Delsarte–Yudin and Cohn–Woo three-point bounds for 8 axes on ℝP³ with the frame potential (1 − r²)⁴

N = 8 undirected axes in ℝ⁴ act as classical particles. Two at an angle θ have the distance r = sin θ. (As unit quaternions they are orientations of a rigid body, and θ is half the rotation angle.) The energy E sums (1 − r²)⁴ over all 28 pairs, and E₀ is its minimum.

Bounds are rounded outwards (lower ones down, upper ones up). The percentages that pairs and triples leave or close come from the printed bounds, and shares of the slack are rounded so that they add up.

With t = cos²θ, a pair has f(t) = t⁴. The zonal polynomials of ℝP³ are P₁ = (4t − 1)/3, P₂ = (16t² − 12t + 1)/5, P₃ = (64t³ − 80t² + 24t − 1)/7, P₄ = (256t⁴ − 448t³ + 240t² − 40t + 1)/9, … By the addition theorem, each structure factor S_k = 1 + (1/4) Σ_pairs P_k(t) is a sum of squares. For h = Σ c_k P_k,
E = 32 c₀ − 4 h(1) + Σ_pairs (f − h) + 4 Σ_(k≥1) c_k S_k,
so E₀ ≥ 32 c₀ − 4 h(1) if h ≤ f and c₁, c₂, … ≥ 0.

Where should h touch f? The uniform moments are ⟨t^j⟩ = 1/4, 1/8, … If S₁ to S_m vanished, a particle's 7 partners would have Σ t^j = 8⟨t^j⟩ − 1 = 1, 0, … up to j = m. Rule m, the Gauss or Radau quadrature for these sums, puts w partners at each root t of a polynomial. As f's derivatives are nonnegative, its Hermite interpolant there is an h ≤ f. Each has c_k ≥ 0, and proves E₀ ≥ 4 Σ w f. The last column is the rule's own 1 + Σ w P_(m+1)(t), which no real configuration can make negative. All entries are calculated from the unrounded t and w.
m | polynomial | t (w) | f(t) | lower bound | S_(m+1)
1 | 7t − 1 | 1/7 (7) | 0.0004165 | 0.01166 | 0.46
At m = 2, the rule has a root outside (0, 1). Rule 1 has S₃ = 2.0, S₄ = 0.21, S₅ = 1.3, S₆ = 1.2, S₇ = 0.55, and nothing negative up to k = 12, so by duality those degrees add nothing.

The tangent at t = 0.15 is, to 6 decimals,
h = 0.000506 + 0.0135(t − 0.15)
= −0.001519 + 0.0135t
= 0.001856 + 0.010125 P₁.
Here f − h = (t − 0.15)² f⁽²⁾(ξ)/2 ≥ 0, h(1) = 0.011981 and E₀ ≥ 0.0114.

Rule 1 needs equiangular axes with Σ_z (x·z)(z·y) = 2 x·y. Among the 6 triangles on a pair, positive minus negative products of cosines would number 0/√t = 0, so 3 would be positive. About one particle, each of its partners would see others at azimuthal cosines 0.274 (×3), −0.608 (×3), so (from the unrounded values) their structure factors on S² would start 0, 0, 0.97, 0.11, 2.55, 1.69, −0.73, first negative at k = 7.

For three distinct particles x, y, z let u = x·y, v = x·z, p = y·z − uv and q = (1 − u²)(1 − v²). The zonal polynomials of the azimuths about x become Q₀ = 1, Q₁ = p, Q₂ = (3p² − q)/2, Q₃ = (5p³ − 3pq)/2, Q₄ = (35p⁴ − 30p²q + 3q²)/8, Q₅ = (63p⁵ − 70p³q + 15pq²)/8, … Averaged over triples, for i, j of the parity of k, M_k[i, j] = 6⟨u^i v^j Q_k⟩ + ⟨u^(i+j) (1 − u²)^k⟩ is positive semidefinite, by the same addition theorem, and the Gram determinant requires q ≥ p². A semidefinite program adds this up to total degree D, and interval arithmetic verifies its bound.
D | moments | nearest shells t (w) with w > 0.06, uncertified | lower bound | seconds
8 | 14 | 0.14 (7) | no gain | 0.2
12 | 33 | 0.14 (7) | no gain | 0.2
16 | 63 | 0 (0.7), 0.16 (6.3) | 0.01584 | 1.7
20 | 107 | 0 (0.7), 0.16 (6.3) | no gain | 9.9

The best of 1000 numerical descents has, numerically, the same distances around every particle. Its pairs lie at t = 0.022 (×4), 0.165 (×16), 0.182 (×8), where f = 2.229×10⁻⁷, 0.0007335, 0.001091 (at the unrounded t). Its verified energy gives 0.01584 ≤ E₀ ≤ 0.02047. Pairs alone leave 43% of the upper bound. Triples close 0% of that at D = 8, 0% at D = 12, 47.4% at D = 16 and 47.4% at D = 20, leaving 23%.

At D = 16 the gain over pairs (uncertified) falls to 90% without M₁ and 89% without M₂. It stays above 95% without any one of q ≥ p², M₀, M₃, M₄ and M₅. These tests don't cover the other constraints. S₁ to S₃ are 0.0020, 0.50, 1.9 in the relaxed optimum and 0.058, 0.46, 1.9 in the trial. On the trial, the certificate's slack comes from M₁ (41%), M₂ (20%), M₇ (20%), pairs off the contacts (12%), penalized triangles (6%) and smaller terms (1%). No pair's slack can exceed the gap, so interval bounds on it show that a ground state has every r in [0, 0.02], [0.61, 0.71] or [0.82, 1].